Cutting a 13-site piece of the square lattice into fragments: lower bounds in the Hubbard model

The sites, with one orbital each, lie on a square grid:

 1   2
 3   4   5   6   7
     8   9  10  11
    12  13

The 17 nearest-neighbour bonds are 1–2, 3–4–5–6–7, 8–9–10–11, 12–13, 1–3, 2–4, 4–8, 5–9, 6–10, 7–11, 8–12 and 9–13. The Hamiltonian is H = −t Σ hᵢⱼ + U Σ nᵢ↑nᵢ↓, where hᵢⱼ = Σσ (c†ᵢσ cⱼσ + h.c.) hops along a bond. Here t = 1 and U = 6, so energies are in units of t.

We bound E₀, the lowest energy of this finite lattice model with eight electrons, using interacting pieces of at most six sites.

Bounds are rounded outwards (lower ones down, upper ones up, after a tiny safety margin that can shift even round values), unless marked “about”. Gaps and percentages come from the printed numbers.

From above, the best determinant found, which breaks spin symmetry with |n↑ − n↓| up to 0.81, gives −9.248 and a Lanczos vector of spin 0 over 511,225 determinants gives E₀ ≤ −11.325, with a hopping energy of −13.1. For a lower bound, put xᵢ = nᵢ − 1 and qᵢ = xᵢ²/2. Since Σxᵢ = −5, the on-site terms equal 6Σqᵢ − 15, and any multiple μ(Σxᵢ + 5) can be subtracted. If H is cut into pieces, E₀ is at least the sum of their lowest eigenvalues, each taken over all electron numbers N and spins S (Anderson's bound).

Start with the bonds. Each term is shared equally among those of the 17 pieces that contain it. Here μ = −3.6, which leaves a constant of 3. Like pieces share a row.

piece | how many | N, S | energy ≥
−h₁₂ + 3(q₁ + q₂) + 1.8(x₁ + x₂) | 4 | 1, 1/2 | −1.301
−h₂₄ + 3q₂ + 1.5q₄ + 1.8x₂ + 0.9x₄ | 3 | 2, 0 | −1.232
−h₄₅ + 1.5q₄ + 2q₅ + 0.9x₄ + 1.2x₅ | 5 | 2, 0 | −1.317
−h₅₆ + 2(q₅ + q₆) + 1.2(x₅ + x₆) | 2 | 2, 0 | −1.237
−h₆₇ + 2q₆ + 3q₇ + 1.2x₆ + 1.8x₇ | 3 | 1, 1/2 | −1.252

So E₀ ≥ 3 − 4×1.301 − 3×1.232 − 5×1.317 − 2×1.237 − 3×1.252 = −18.715. The pieces' ground states disagree: ⟨q₂⟩ is 0.144 in {2, 4} but 0.250 in {1, 2} (the symmetry-averaged trial state has 0.231). Moving a little of a term to the piece where it contributes the higher energy raises the sum.

The next table tunes the shares, then adds a free-electron piece that spans the whole graph (its minimum is −Σ|one-electron levels|), and then lets overlapping pieces trade terms Sᵢ·Sⱼ, xᵢxⱼ and longer hops that cancel in the sum. Each entry has its own tuned μ.

pieces | how many | sites in each | equal | tuned | free piece | trades | gap/hopping energy | seconds
bonds | 17 | 2 | −18.64 | −18.06 | −14.80 | −14.80 | 27% | 1.6
stars (a site and its neighbours) | 13 | 3–5 | −15.87 | −14.18 | −13.70 | −13.13 | 14% | 3.9
connected triples | 31 | 3 | −17.85 | −16.79 | −14.36 | −13.85 | 19% | 8.2
squares | 5 | 4 | −13.85 | −13.63 | −13.21 | −13.00 | 13% | 1.2
connected sets of four | 54 | 4 | −16.09 | −13.44 | −13.17 | −12.75 | 11% | 70
fused squares (joined in pairs where they share a bond) | 4 | 4–6 | −12.78 | −12.39 | −12.34 | −12.22 | 6.8% | 8.1

For the fused squares, the three steps remove 27%, 3% and 8% of the equal shares' gap. Without the free piece, the tuned bonds and connected triples do worse than simply dropping U, which gives about −15.30.

Here is a whole certificate on the fused squares, with the shares from the column “free piece” rounded. Here μ = −2.68, which leaves a constant of −1.6. A piece's slack is its mean in the trial state less its bound.

piece | copies | N, S | energy ≥ | slack
−0.9(h₁₂ + h₁₃) − 0.75(h₂₄ + h₃₄) + 6(q₁ + q₂ + q₃) + 3.09q₄ + 2.57x₁ + 2.54(x₂ + x₃) + 0.68x₄ | 1 | 2, 0 | −1.623 | 0.139
−0.48h₄₅ − 0.27h₄₈ − 0.33(h₅₆ + h₅₉) − 0.14h₆,₁₀ − 0.25(h₈₉ + h₉,₁₀) + 1.49q₄ + 3.49q₅ + 0.63q₆ + 0.91q₈ + 1.44q₉ + 0.37q₁₀ + 0.74x₄ + 1.35x₅ + 0.39x₆ + 0.5x₈ + 0.69x₉ + 0.26x₁₀ | 1 | 3, 1/2 | −1.366 | 0.210
−0.32h₄₅ − 0.57h₄₈ − 0.35h₅₉ − 0.72h₈₉ − 0.99(h₈,₁₂ + h₁₂,₁₃) − 0.98h₉,₁₃ + 1.42q₄ + 1.2q₅ + 5.09q₈ + 3.86q₉ + 6(q₁₂ + q₁₃) + 0.92x₄ + 0.69x₅ + 2.16x₈ + 1.39x₉ + 2.68(x₁₂ + x₁₃) | 1 | 4, 1 | −2.962 | 0.264
−0.66h₅₆ − 0.3h₅₉ − (h₆₇ + h₇,₁₁ + h₁₀,₁₁) − 0.85h₆,₁₀ − 0.73h₉,₁₀ + 1.31q₅ + 5.37q₆ + 6(q₇ + q₁₁) + 0.7q₉ + 5.63q₁₀ + 0.62x₅ + 2.28x₆ + 2.68(x₇ + x₁₁) + 0.58x₉ + 2.41x₁₀ | 1 | 4, 1 | −3.394 | 0.210
−0.1(h₁₂ + h₁₃) − 0.25(h₂₄ + h₃₄) − 0.2h₄₅ − 0.16h₄₈ − 0.01(h₅₆ + h₆,₁₀ + h₈,₁₂ + h₁₂,₁₃) − 0.02(h₅₉ + h₉,₁₀ + h₉,₁₃) − 0.03h₈₉ + 0.11x₁ + 0.14(x₂ + x₃) + 0.34x₄ + 0.02(x₅ + x₈ + x₉) + 0.01(x₆ + x₁₀) | 1 | free | −1.406 | 0.202

So E₀ ≥ −1.6 − 1.623 − 1.366 − 2.962 − 3.394 − 1.406 = −12.351. The slacks add up to 1.025, which is this certificate's gap up to rounding, and 26% of that lies in the piece on {4, 5, 8, 9, 12, 13}. The best entry in the table of all the cuts gives −12.22 ≤ E₀ ≤ −11.325.